Bounds from the relative motion of a pair: 6 electrons (4 up, 2 down) in a 2D trap at coupling 2.3

In the 2D continuum and in oscillator units, 6 electrons (4 up, 2 down) have H = Σ (pᵢ² + rᵢ²)/2 + Σ 2.3/rᵢⱼ, with 15 pairs. Bound the lowest energy E.

Final and intermediate bounds are rounded outwards (lower ones down, upper ones up), with their coefficients rounded in the safe direction. Gaps come from the printed bounds.

1. Hall and Post's identity. Σ pᵢ² = ((Σ pᵢ)² + Σ (pᵢ − pⱼ)²)/6, and the same holds for positions. So H is the centre of mass, at 1, plus 1/3 of a sum over pairs of h = −∇² + r²/4 + 6.9/r. Total spin at least 1 makes at least 3·6·4/8 + 1 = 10 of the 15 pairs triplets on average, and those are odd in r. Odd levels lie higher, so that least number is the worst case.

2. The pair. If φu > 0 and Q = r(h − ε)(φu)/φ ≥ 0, then h ≥ ε at that angular momentum, by Barta's inequality. The polynomial u is the series solution of Q = 0, cut off and rounded down.
Even pairs are lowest at ℓ = 0.
ε = 4.7, φ = exp(−0.11r²): Q = −ru″ − (1 − 0.44r²)u′ + (6.9 − 4.26r + 0.2016r³)u.
Then u = 1 + 6.9r gives Q ≥ 43.3r − 26.4r² + 0.201r³ + 1.39r⁴ ≥ r(r − 2.47)²(7.067 + 1.39r), term by term.
ε = 4.95, φ = exp(−0.175r²): Q = −ru″ − (1 − 0.7r²)u′ + (6.9 − 4.25r + 0.1275r³)u.
Then u = 1 + 6.9r + 10.8r² gives Q ≥ 0.16r + 50.02r² − 30.66r³ + 0.8797r⁴ + 1.377r⁵ ≥ r²(r − 2.52)²(7.819 + 1.377r), term by term.
ε = 5.11, φ = exp(−0.225r²): Q = −ru″ − (1 − 0.9r²)u′ + (6.9 − 4.21r + 0.0475r³)u.
Then u = 1 + 6.9r + 10.8r² + 5.74r³ gives Q ≥ 0.2r + 0.021r² + 13.62r³ − 8.340r⁴ + 0.513r⁵ + 0.2726r⁶ ≥ r³(r − 2.63)²(1.946 + 0.2726r), term by term.
Odd pairs are lowest at ℓ = 1.
ε = 5.07, φ = r·exp(−0.16r²): Q = −ru″ − (3 − 0.64r²)u′ + (6.9 − 3.79r + 0.1476r³)u.
Then u = 1 + 2.3r gives Q ≥ 12.0r − 7.25r² + 0.147r³ + 0.339r⁴ ≥ r(r − 2.53)²(1.862 + 0.339r), term by term.
ε = 5.28, φ = r·exp(−0.22r²): Q = −ru″ − (3 − 0.88r²)u′ + (6.9 − 3.52r + 0.0564r³)u.
Then u = 1 + 2.3r + 1.54r² gives Q ≥ 0.03r + 4.554r² − 2.654r³ + 0.1297r⁴ + 0.08685r⁵ ≥ r²(r − 2.74)²(0.6056 + 0.08685r), term by term.
ε = 5.347, φ = r·exp(−0.245r²): Q = −ru″ − (3 − 0.98r²)u′ + (6.9 − 3.387r + 0.0099r³)u.
Then u = 1 + 2.3r + 1.56r² + 0.348r³ gives Q ≥ 0.003r + 0.0079r² + 0.1849r³ − 0.1328r⁴ + 0.01544r⁵ + 0.003445r⁶ ≥ r³(r − 2.4)²(0.0319 + 0.003445r), term by term.
The first polynomials give E ≥ 1 + (5/3)·4.7 + (10/3)·5.07 = 386/15 ≥ 25.73, and the last E ≥ 1 + (5/3)·5.11 + (10/3)·5.347 = 27.34.

3. A tangent instead. 1/r is convex in r², so 1/r ≥ 3/(2d) − r²/(2d³) for any d > 0, which leaves a solvable oscillator. The sum of rᵢⱼ² is the particle number times the sum of squared distances from the centre of mass, so only the relative modes soften, to a frequency Ω. Here Ω² = 1 − 13.8/d³ and the constant is 51.75/d. Filling shells, the relative modes give at least 10Ω. At and near the optimized d:
d = 2.4: Ω = √(1 − 13.8/2.4³) ≥ 0.04166 and E ≥ 1 + 10·0.04166 + 51.75/2.4 ≥ 22.97
d = 2.7: Ω = √(1 − 13.8/2.7³) ≥ 0.5467 and E ≥ 1 + 10·0.5467 + 51.75/2.7 ≥ 25.63
d = 3.4: Ω = √(1 − 13.8/3.4³) ≥ 0.8055 and E ≥ 1 + 10·0.8055 + 51.75/3.4 ≥ 24.27

4. A trial state. Fill the unit oscillator's orbitals, labelled by right and left circular quanta: (0,0) (1,0) (0,1) (2,0) for spin up; (0,0) (1,0) for spin down. The pair distribution follows from the form factors ⟨a|e^(ik·r)|b⟩, quoted without e^(−x/2), where x = k²/2. Each mode contributes the Laguerre polynomial Lₙ(y) on the diagonal, and the squared modulus (m!/n!)y^(n−m)[Lₘ^(n−m)(y)]² between m < n quanta, with y = x/2. The squared form factors between different orbitals are x/2 for (0,0)(1,0), (0,0)(0,1); x²/8 for (0,0)(2,0); x²/4 for (1,0)(0,1); x − x²/2 + x³/16 for (1,0)(2,0); x³/16 for (0,1)(2,0).
The diagonal form factors sum to 6 − 5x/2 + x²/8, whose square is 36 − 30x + 31x²/4 − 5x³/8 + x⁴/64.
Exchange removes the sum of all squared moduli, 4 + 3x²/2 + x⁴/64 (spin up) and 2 + x²/4 (spin down).
Halving the rest, Σ⟨e^(ik·rᵢⱼ)⟩ = (15 − 15x + 3x² − 5x³/16)e^(−x). By Fourier transformation, xʲe^(−x) adds to ⟨rˢ⟩ the Gaussian's value times (−s/2)(1 − s/2)…(j − 1 − s/2).
In Σ⟨1/rᵢⱼ⟩ the powers of x count as 1, 1/2, 3/4, 15/8 times √(π/2), which gives (15 − 15/2 + 9/4 − 75/128)·√(π/2) ≤ 11.486.
No particle can lose a quantum, so the centre of mass is in its ground state, and the relative motion has the oscillator energy 5 + 5 = 10, half of it kinetic.

5. The upper bound. Stretching only the relative coordinates by t gives ⟨H⟩ ≤ 1 + 5/t² + 5t² + 26.418/t. At t = 1.5, E ≤ 32.09.

Result: 27.34 ≤ E ≤ 32.09. Relative to the trial energy's rise above the free level, 32.09 − 11 = 21.09, the gaps are 30.2% (first polynomial), 22.5% (last polynomial) and 30.6% (tangent). The pair's numerical solution, which guided each ε, would raise 27.34 to 27.47 (uncertified).

Second case. 6 electrons (4 up, 2 down) have H = Σ (pᵢ² + rᵢ²)/2 + Σ 3/rᵢⱼ, with 15 pairs.

1. Hall and Post's identity. Σ pᵢ² = ((Σ pᵢ)² + Σ (pᵢ − pⱼ)²)/6, and the same holds for positions. So H is the centre of mass, at 1, plus 1/3 of a sum over pairs of h = −∇² + r²/4 + 9/r. Total spin at least 1 makes at least 3·6·4/8 + 1 = 10 of the 15 pairs triplets on average, and those are odd in r.

2. The pair.
Even pairs are lowest at ℓ = 0.
ε = 5.5, φ = exp(−0.1r²): Q = −ru″ − (1 − 0.4r²)u′ + (9 − 5.1r + 0.21r³)u.
Then u = 1 + 9r gives Q ≥ 75.9r − 42.3r² + 0.21r³ + 1.89r⁴ ≥ r(r − 2.7)²(10.4 + 1.89r), term by term.
ε = 5.74, φ = exp(−0.165r²): Q = −ru″ − (1 − 0.66r²)u′ + (9 − 5.08r + 0.1411r³)u.
Then u = 1 + 9r + 18.9r² gives Q ≥ 0.32r + 130.3r² − 70.93r³ + 1.269r⁴ + 2.666r⁵ ≥ r²(r − 2.824)²(16.326 + 2.666r), term by term.
ε = 5.89, φ = exp(−0.205r²): Q = −ru″ − (1 − 0.82r²)u′ + (9 − 5.07r + 0.0819r³)u.
Then u = 1 + 9r + 18.9r² + 14.6r³ gives Q ≥ 0.33r + 0.45r² + 66.65r³ − 37.37r⁴ + 1.547r⁵ + 1.195r⁶ ≥ r³(r − 2.83)²(8.310 + 1.195r), term by term.
Odd pairs are lowest at ℓ = 1.
ε = 5.8, φ = r·exp(−0.14r²): Q = −ru″ − (3 − 0.56r²)u′ + (9 − 4.68r + 0.1716r³)u.
Then u = 1 + 3r gives Q ≥ 22.3r − 12.4r² + 0.171r³ + 0.514r⁴ ≥ r(r − 2.73)²(2.977 + 0.514r), term by term.
ε = 6.01, φ = r·exp(−0.195r²): Q = −ru″ − (3 − 0.78r²)u′ + (9 − 4.45r + 0.0979r³)u.
Then u = 1 + 3r + 2.8r² gives Q ≥ 0.15r + 14.1r² − 8.00r³ + 0.293r⁴ + 0.274r⁵ ≥ r²(r − 2.784)²(1.8186 + 0.274r), term by term.
ε = 6.12, φ = r·exp(−0.23r²): Q = −ru″ − (3 − 0.92r²)u′ + (9 − 4.28r + 0.0384r³)u.
Then u = 1 + 3r + 2.84r² + 1.03r³ gives Q ≥ 0.03r² + 2.378r³ − 1.451r⁴ + 0.1090r⁵ + 0.03955r⁶ ≥ r³(r − 2.70)²(0.3225 + 0.03955r), term by term.
The first polynomials give E ≥ 1 + (5/3)·5.5 + (10/3)·5.8 = 29.5, and the last E ≥ 1 + (5/3)·5.89 + (10/3)·6.12 = 1873/60 ≥ 31.21.

3. A tangent instead. Here Ω² = 1 − 18/d³ and the constant is 67.5/d. Filling shells, the relative modes give at least 10Ω. At and near the optimized d:
d = 2.9: Ω = √(1 − 18/2.9³) ≥ 0.5118 and E ≥ 1 + 10·0.5118 + 67.5/2.9 ≥ 29.39
d = 3.6: Ω = √(1 − 18/3.6³) ≥ 0.7837 and E ≥ 1 + 10·0.7837 + 67.5/3.6 ≥ 27.58

4. A trial state. As in the last case.

5. The upper bound. Stretching only the relative coordinates by t gives ⟨H⟩ ≤ 1 + 5/t² + 5t² + 34.458/t. At t = 1.6, E ≤ 37.29.

Result: 31.21 ≤ E ≤ 37.29. Relative to the trial energy's rise above the free level, 37.29 − 11 = 26.29, the gaps are 29.6% (first polynomial), 23.1% (last polynomial) and 30.0% (tangent). The pair's numerical solution would raise 31.21 to 31.56 (uncertified).